Certifying the spin gap of acenaphthylene in the Hubbard model

The molecule is C₁₂H₈, with the SMILES C1=Cc2cccc3cccc1c23. Its 12 carbons, numbered in that order, have one π orbital each, and the 14 bonds are 1–2–…–12, 1–11, 3–12 and 7–12. The Hamiltonian is H = −t Σ hᵢⱼ + U Σ nᵢ↑nᵢ↓, where hᵢⱼ = Σσ (c†ᵢσ cⱼσ + h.c.) hops along a bond. Here t = 1 and U = 3, so energies are in units of t.

For 12 π electrons in this finite lattice model, E(S) is the lowest energy with total spin S. Which spin lies lowest, and by how much?

Bounds are rounded outwards (lower ones down, upper ones up). Gaps and percentages come from the rounded numbers.

The Hückel levels are −2.471, −1.688, −1.683, −1, −0.831, −0.638, 0.285, 1, 1.310, 1.432, 1.919 and 2.364, so 12 free electrons close a shell below a gap of 0.923. Atom by atom, the frontier orbitals are (0.51, 0.51, −0.19, −0.21, 0.05, 0.24, 0.10, 0.24, 0.05, −0.21, −0.19, −0.42) at −0.638 and (0.32, −0.32, −0.23, 0.39, 0.12, −0.42, 0, 0.42, −0.12, −0.39, 0.23, 0) at 0.285. The odd ring on atoms 1, 2, 3, 11 and 12 puts the graph outside Lieb's theorem. The table has the first four of the seven possible spins.

S | multiplets | free electrons | E(S) ≤ (Lanczos vector)
0 | 226,512 | −16.62 | −9.370
1 | 382,239 | −15.70 | −8.819
2 | 196,625 | −13.87 | −7.673
3 | 44,044 | −11.56 | −6.350

The trial states suggest Δ = E(1) − E(0) ≈ 0.551, but a positive lower bound on Δ needs a lower bound on E(1) above −9.370. We minimize ⟨H⟩ over moments for which ⟨A†B⟩ is a positive semidefinite matrix, and verify the dual solution in interval arithmetic. The sector enters as ⟨A†Z⟩ = 0 for Z = Σnᵢ − 12 and the total Sᶻ − S and S⁺, which annihilate a multiplet's top state. Moments are averaged over the symmetry (1↔2, 3↔11, 4↔10, 5↔9, 6↔8). Rung 0 draws A and B from 1, cᵢσ, nᵢ, nᵢ↑nᵢ↓, cᵢ↑cᵢ↓ and the spins Sᵢ, and each later rung adds a family, all together with adjoints, spin-rotated images and i ↔ j.

rung | added | moments | seconds | E(0) ≥ | E(1) ≥ | Δ ≥ | Δ ≤
0 | – | 261 and 474 | 0.6 | −16.553 | −15.661 | −6.291 | 7.734
1 | nᵢ↓cᵢ↑ on the 12 atoms | 364 and 680 | 0.8 | −10.333 | −9.853 | −0.483 | 1.514
2 | Sᶻᵢcⱼ↑ + S⁻ᵢcⱼ↓ on the 14 bonds | 823 and 1627 | 4.2 | −9.808 | −9.335 | 0.035 | 0.989
3 | c†ⱼ↓cᵢ↑cᵢ↓ on the 14 bonds | 1566 and 3151 | 20 | −9.801 | −9.315 | 0.055 | 0.982
4 | c†ᵢσ cⱼσ′ and cᵢσ cⱼσ′ on the 14 bonds | 2035 and 4426 | 44 | −9.744 | −9.255 | 0.115 | 0.925

Rung 2 is the first to prove Δ > 0, and the last bracket is 147% as wide as the expected gap. For the other spins, rung 1 without the condition on S⁺ gives E(S) ≥ −8.756 for all S ≥ 2. So the ground state is a singlet, and these bounds put every other spin at least 0.115 higher. The differences of each rung's two lower bounds, 0.480, 0.473, 0.486 and 0.489 from rung 1 on, are only estimates. At rung 2, a rotation-invariant mixture with only ⟨S²⟩ ≥ 2 has 823 moments and gives E(1) ≥ −9.819, a loss of 0.484. Keeping Sᶻ = 1 but dropping the condition on S⁺ gives −9.345, a loss of 0.010.

Some uncertified moments at rung 4, beside the symmetry-averaged trial states', are:

moment | S = 0, optimum | S = 0, trial | S = 1, optimum | S = 1, trial
⟨Sᶻ₁⟩ | 0.000 | 0.000 | 0.158 | 0.241
⟨Sᶻ₃⟩ | 0.000 | 0.000 | 0.033 | −0.042
⟨Sᶻ₄⟩ | 0.000 | 0.000 | 0.124 | 0.163
⟨Sᶻ₅⟩ | 0.000 | 0.000 | −0.001 | −0.076
⟨Sᶻ₆⟩ | 0.000 | 0.000 | 0.146 | 0.176
⟨Sᶻ₇⟩ | 0.000 | 0.000 | −0.007 | −0.070
⟨Sᶻ₁₂⟩ | 0.000 | 0.000 | 0.087 | 0.144
⟨h₁₂⟩ | 1.315 | 1.426 | 0.892 | 0.535
⟨h₁,₁₁⟩ | 0.837 | 0.717 | 1.016 | 1.158
⟨h₃₄⟩ | 1.117 | 1.202 | 0.927 | 0.910
⟨h₃,₁₂⟩ | 0.920 | 0.924 | 0.854 | 0.799
⟨h₄₅⟩ | 1.117 | 1.072 | 1.150 | 1.182
⟨h₅₆⟩ | 1.210 | 1.273 | 1.092 | 1.140
⟨h₆₇⟩ | 0.986 | 0.963 | 0.949 | 0.932
⟨h₇,₁₂⟩ | 0.993 | 1.040 | 0.990 | 1.069
electrons per orbital at −1.000 | 1.830 | 1.865 | 1.768 | 1.841
electrons per orbital at −0.831 | 1.773 | 1.811 | 1.637 | 1.811
electrons per orbital at −0.638 | 1.706 | 1.803 | 1.287 | 1.044
electrons per orbital at 0.285 | 0.364 | 0.247 | 0.872 | 0.956

For other values of U the first rungs give these lower bounds on Δ.

U | E(0) ≤ | E(1) ≤ | difference | rung 1 | rung 2
1 | −13.800 | −13.002 | 0.798 | 0.554 | 0.670
2 | −11.379 | −10.703 | 0.676 | 0.009 | 0.346
4 | −7.776 | −7.339 | 0.437 | −0.840 | −0.204
8 | −4.358 | −4.155 | 0.203 | −1.126 | −0.429
16 | −2.258 | −2.158 | 0.100 | −0.733 | −0.268